Low levels of a power-law potential, bounded by tangent power laws

In the continuum in three dimensions, H = −∇² + V(r) (ħ = 1, mass ½), with V(r) = r^(1/4). A level (n,ℓ) has n radial nodes and angular momentum ℓ. Bound (0,0), (0,1), (1,0), (0,2), (1,1), (0,3), (2,0), (1,2) and (1,3), with errors relative to each level's kinetic energy.

Bounds are rounded outwards (lower ones down, upper ones up). Errors and gaps come from the printed numbers.

Here V′ = 0.25/r^(3/4) is positive, and V″ = −0.1875/r^(7/4). If V is a convex function of h(r), each tangent c + a h lies below V and bounds every level from below, by min–max. Concavity gives upper bounds. Any contact radius t is valid. The tables round the best t, and give the tangent's a and c, the level in the potential a h, and the bound that results. Errors are measured from the middle of the node count's intervals, in the last table.

For h = −1/r, rV″ + 2V′ = 0.3125/r^(3/4) is positive, so V is convex in h. Then a = 0.25t^(5/4) and c = 1.25t^(1/4). The Coulomb levels give E ≥ c − 0.25a²/N², with N = n + ℓ + 1. This is best where t³V′ = 0.25t^(9/4) equals 2N².
level | N | t | a | c | level of a h | lower | error
(0,0) | 1 | 2.5 | 0.7859 | 1.5718 | −0.1544 | 1.417 | 46%
(0,1) | 2 | 4.7 | 1.730 | 1.8405 | −0.1871 | 1.653 | 24%
(1,0) | 2 | 4.7 | 1.730 | 1.8405 | −0.1871 | 1.653 | 69%
(0,2) | 3 | 6.7 | 2.6948 | 2.0111 | −0.2017 | 1.809 | 16%
(1,1) | 3 | 6.7 | 2.6948 | 2.0111 | −0.2017 | 1.809 | 47%
(0,3) | 4 | 8.6 | 3.682 | 2.1406 | −0.2118 | 1.928 | 13%
(2,0) | 3 | 6.7 | 2.6948 | 2.0111 | −0.2017 | 1.809 | 76%
(1,2) | 4 | 8.6 | 3.682 | 2.1406 | −0.2118 | 1.928 | 36%
(1,3) | 5 | 10.5 | 4.725 | 2.2501 | −0.2233 | 2.026 | 29%

For h = r², rV″ − V′ = −0.4375/r^(3/4) is negative, so V is concave in h. Then a = 0.125/t^(7/4) and c = 0.875t^(1/4). The oscillator gives E ≤ c + M√a, with M = 4n + 2ℓ + 3. This is best where t³V′ = 0.25t^(9/4) equals 0.5M².
level | M | t | a | c | level of a h | upper | error
(0,0) | 3 | 3.6 | 0.01329 | 1.2053 | 0.3458 | 1.552 | 36%
(0,1) | 5 | 5.7 | 0.005945 | 1.3520 | 0.3855 | 1.738 | 21%
(1,0) | 7 | 7.7 | 0.003512 | 1.4576 | 0.4148 | 1.873 | 42%
(0,2) | 7 | 7.7 | 0.003512 | 1.4576 | 0.4148 | 1.873 | 15%
(1,1) | 9 | 9.6 | 0.0023875 | 1.5402 | 0.4398 | 1.980 | 34%
(0,3) | 9 | 9.6 | 0.0023875 | 1.5402 | 0.4398 | 1.980 | 11%
(2,0) | 11 | 11.5 | 0.0017406 | 1.6113 | 0.4589 | 2.071 | 43%
(1,2) | 11 | 11.5 | 0.0017406 | 1.6113 | 0.4589 | 2.071 | 28%
(1,3) | 13 | 13.3 | 0.0013495 | 1.6710 | 0.4776 | 2.149 | 24%

For h = ln r, rV″ + V′ = 0.0625/r^(3/4) is positive, so V is convex in h. Then a = 0.25t^(1/4) and c = t^(1/4) (1 − 0.25 ln(t)). By scaling, E ≥ c + a[ε − ½ ln a], where ε is a node-count bound for −∇² + ln r.
level | ε | t | a | c | level of a h | lower | error
(0,0) | 1.0443 | 3 | 0.32902 | 0.9546 | 0.5265 | 1.481 | 7.0%
(0,1) | 1.6411 | 5.1 | 0.375693 | 0.89068 | 0.80045 | 1.6911 | 3.9%
(1,0) | 1.8474 | 6.1 | 0.3929 | 0.8611 | 0.9094 | 1.770 | 9.7%
(0,2) | 2.0133 | 7.1 | 0.408089 | 0.83246 | 1.00448 | 1.8369 | 2.7%
(1,1) | 2.1509 | 8 | 0.42045 | 0.80750 | 1.08649 | 1.893 | 7.5%
(0,3) | 2.2841 | 9 | 0.433013 | 0.78062 | 1.17026 | 1.9508 | 2.1%
(2,0) | 2.2896 | 9.1 | 0.43421 | 0.7780 | 1.1753 | 1.953 | 10%
(1,2) | 2.3874 | 9.9 | 0.44345 | 0.7572 | 1.2390 | 1.996 | 5.7%
(1,3) | 2.5797 | 11.8 | 0.46335 | 0.7098 | 1.3735 | 2.083 | 4.7%

For h = √r, rV″ + V′/2 = −0.0625/r^(3/4) is negative, so V is concave in h. Then a = 0.5/t^(1/4) and c = 0.5t^(1/4). By scaling, E ≤ c + ε a^(4/5), where ε is a node-count bound for −∇² + √r.
level | ε | t | a | c | level of a h | upper | error
(0,0) | 1.8334 | 3.2 | 0.37384 | 0.6687 | 0.8345 | 1.504 | 6.8%
(0,1) | 2.3005 | 5.3 | 0.329535 | 0.75865 | 0.94655 | 1.7052 | 3.6%
(1,0) | 2.5507 | 6.6 | 0.31195 | 0.8014 | 1.0044 | 1.806 | 8.4%
(0,2) | 2.6576 | 7.3 | 0.304186 | 0.82187 | 1.02565 | 1.8476 | 2.5%
(1,1) | 2.8544 | 8.5 | 0.29283 | 0.8537 | 1.0686 | 1.923 | 6.6%
(0,3) | 2.9545 | 9.2 | 0.2870933 | 0.87080 | 1.08869 | 1.9595 | 1.9%
(2,0) | 3.0512 | 9.9 | 0.281878 | 0.8869 | 1.1079 | 1.995 | 8.8%
(1,2) | 3.1204 | 10.4 | 0.27843 | 0.8979 | 1.1220 | 2.020 | 5.1%
(1,3) | 3.3576 | 12.2 | 0.267535 | 0.93446 | 1.16932 | 2.1038 | 4.2%

A validated node count gives the true levels. They are shown with the gap between the best bounds above and the uncertified kinetic energy and mean radius:
level | E between | envelope gap | ⟨T⟩ | ⟨r⟩
(0,0) | 1.4926 and 1.4927 | 14% | 0.166 | 3.40
(0,1) | 1.69844 and 1.69845 | 7.5% | 0.189 | 5.48
(1,0) | 1.7893 and 1.7894 | 18% | 0.199 | 7.10
(0,2) | 1.84241 and 1.84242 | 5.2% | 0.205 | 7.47
(1,1) | 1.9089 and 1.9090 | 14% | 0.212 | 9.01
(0,3) | 1.95532 and 1.95533 | 4.0% | 0.217 | 9.39
(2,0) | 1.9756 and 1.9757 | 19% | 0.220 | 10.6
(1,2) | 2.0086 and 2.0087 | 11% | 0.223 | 10.9
(1,3) | 2.09403 and 2.09404 | 8.9% | 0.233 | 12.7

Of the eight steps between these levels in order of energy, the envelopes prove (0,0) < (0,1), (0,1) < (1,0), (1,0) < (0,2), (0,2) < (1,1), (1,1) < (0,3), (2,0) < (1,2) and (1,2) < (1,3). Convexity in −1/r itself (Baumgartner–Grosse–Martin) puts (1,0) above (0,1), (1,1) above (0,2), (2,0) above (1,1) and (1,2) above (0,3), in fact by 0.091, 0.067, 0.067 and 0.053. Concavity in r² puts (1,0) below (0,2), (1,1) below (0,3) and (2,0) below (1,2), in fact by 0.053, 0.046 and 0.033.